Testing seven moments of three qubits

X, Y, Z are Pauli matrices. Does any state have these means?
  (a) ⟨Z₃⟩ = −0.6, ⟨X₁Z₂⟩ = 0.2, ⟨X₂Z₃⟩ = 0.7, ⟨Z₁X₃⟩ = −0.2, ⟨X₁Z₂Z₃⟩ = −0.1, ⟨Y₁Y₂X₃⟩ = 0, ⟨Y₁Z₂Y₃⟩ = 0.7
  (b) ⟨Z₃⟩ = 0.4, ⟨X₁Z₂⟩ = −0.5, ⟨X₂Z₃⟩ = 0, ⟨Z₁X₃⟩ = 0.1, ⟨X₁Z₂Z₃⟩ = −0.1, ⟨Y₁Y₂X₃⟩ = −0.5, ⟨Y₁Z₂Y₃⟩ = −0.5
  (c) ⟨Z₃⟩ = 0.8, ⟨X₁Z₂⟩ = −0.6, ⟨X₂Z₃⟩ = −0.8, ⟨Z₁X₃⟩ = 0.5, ⟨X₁Z₂Z₃⟩ = −0.4, ⟨Y₁Y₂X₃⟩ = −0.1, ⟨Y₁Z₂Y₃⟩ = −0.3
  (d) ⟨Z₃⟩ = −0.9, ⟨X₁Z₂⟩ = −0.2, ⟨X₂Z₃⟩ = −0.4, ⟨Z₁X₃⟩ = 0.5, ⟨X₁Z₂Z₃⟩ = −0.1, ⟨Y₁Y₂X₃⟩ = −0.3, ⟨Y₁Z₂Y₃⟩ = −0.7

(a) For A = x₁·iY₁ + x₂·X₁X₃ + x₃·iY₂X₃ + x₄·iX₁Y₃ + x₅·iZ₂Y₃ with real x, every state has ⟨A†A⟩ = xᵀMx ≥ 0. Here Mᵢⱼ is the real part of ⟨Oᵢ†Oⱼ⟩, for the operators O in A:
  M₁₁ = 1; M₁₂ = −⟨Z₁X₃⟩; M₁₃ = ⟨Y₁Y₂X₃⟩; M₁₄ = 0; M₁₅ = ⟨Y₁Z₂Y₃⟩
  M₂₂ = 1; M₂₃ = 0; M₂₄ = −⟨Z₃⟩; M₂₅ = −⟨X₁Z₂Z₃⟩
  M₃₃ = 1; M₃₄ = 0; M₃₅ = −⟨X₂Z₃⟩
  M₄₄ = 1; M₄₅ = ⟨X₁Z₂⟩
  M₅₅ = 1
With the given numbers, M = [[1, 0.2, 0, 0, 0.7], [0.2, 1, 0, 0.6, 0.1], [0, 0, 1, 0, −0.7], [0, 0.6, 0, 1, 0.2], [0.7, 0.1, −0.7, 0.2, 1]]. No principal 2 × 2 minor is negative. Completing squares,
  10xᵀMx = (1/10)(10x₃ − 7x₅)² + (2/5)(3x₂ + 5x₄ + x₅)² + (1/10)(10x₁ + 2x₂ + 7x₅)² + (2/75)(15x₂ − 4x₅)² − (47/75)x₅².

The squared forms are independent, so a negative coefficient makes xᵀMx negative for some x, and no state has these means. For example, A = 2iY₁ − X₁X₃ − 2iY₂X₃ + iX₁Y₃ − 3iZ₂Y₃ demands 19 + 4⟨Z₁X₃⟩ − 8⟨Y₁Y₂X₃⟩ − 12⟨Y₁Z₂Y₃⟩ + 2⟨Z₃⟩ − 6⟨X₁Z₂Z₃⟩ − 12⟨X₂Z₃⟩ − 6⟨X₁Z₂⟩ ≥ 0, but 19 + 4·(−0.2) − 12·0.7 + 2·(−0.6) − 6·(−0.1) − 12·0.7 − 6·0.2 = −0.4.

(b) With the given numbers, M = [[1, −0.1, −0.5, 0, −0.5], [−0.1, 1, 0, −0.4, 0.1], [−0.5, 0, 1, 0, 0], [0, −0.4, 0, 1, −0.5], [−0.5, 0.1, 0, −0.5, 1]]. Completing squares,
  10xᵀMx = (5/2)(−x₁ + 2x₃)² + (1/10)(−4x₂ + 10x₄ − 5x₅)² + (1/30)(15x₁ − 2x₂ − 10x₅)² + (1/6)(−2x₂ + 5x₅)² + (38/5)x₂².

No square has a negative coefficient, which proves nothing by itself. But the means are those of 3|↑↓↑⟩ − |↑↓↓⟩ + 2|↓↑↑⟩ − |↓↑↓⟩ + |↓↓↑⟩ − 2|↓↓↓⟩ (with Z = 1 on ↑), of squared norm 20.

(c) With the given numbers, M = [[1, −0.5, −0.1, 0, −0.3], [−0.5, 1, 0, −0.8, 0.4], [−0.1, 0, 1, 0, 0.8], [0, −0.8, 0, 1, −0.6], [−0.3, 0.4, 0.8, −0.6, 1]]. Completing squares,
  10xᵀMx = (2/5)(−4x₂ + 5x₄ − 3x₅)² + (1/10)(−x₁ + 10x₃ + 8x₅)² + (1/90)(−25x₁ + 18x₂ − 4x₅)² + (1/5985)(133x₁ − 149x₅)² − (517/133)x₅².

No state has these means: A = iY₁ + X₁X₃ − iY₂X₃ + 2iX₁Y₃ + 2iZ₂Y₃ demands 11 − 2⟨Z₁X₃⟩ − 2⟨Y₁Y₂X₃⟩ + 4⟨Y₁Z₂Y₃⟩ − 4⟨Z₃⟩ − 4⟨X₁Z₂Z₃⟩ + 4⟨X₂Z₃⟩ + 8⟨X₁Z₂⟩ ≥ 0, but 11 − 2·0.5 − 2·(−0.1) + 4·(−0.3) − 4·0.8 − 4·(−0.4) + 4·(−0.8) + 8·(−0.6) = −0.6.

(d) With the given numbers, M = [[1, −0.5, −0.3, 0, −0.7], [−0.5, 1, 0, 0.9, 0.1], [−0.3, 0, 1, 0, 0.4], [0, 0.9, 0, 1, −0.2], [−0.7, 0.1, 0.4, −0.2, 1]]. Completing squares,
  10xᵀMx = (1/10)(−3x₁ + 10x₃ + 4x₅)² + (1/10)(9x₂ + 10x₄ − 2x₅)² + (1/190)(−50x₁ + 19x₂ + 28x₅)² + (1/34960)(149x₁ + 368x₅)² − (1727/368)x₁².

No state has these means: A = iY₁ + 2X₁X₃ − 2iX₁Y₃ demands 9 − 4⟨Z₁X₃⟩ + 8⟨Z₃⟩ ≥ 0, but 9 − 4·0.5 + 8·(−0.9) = −0.2.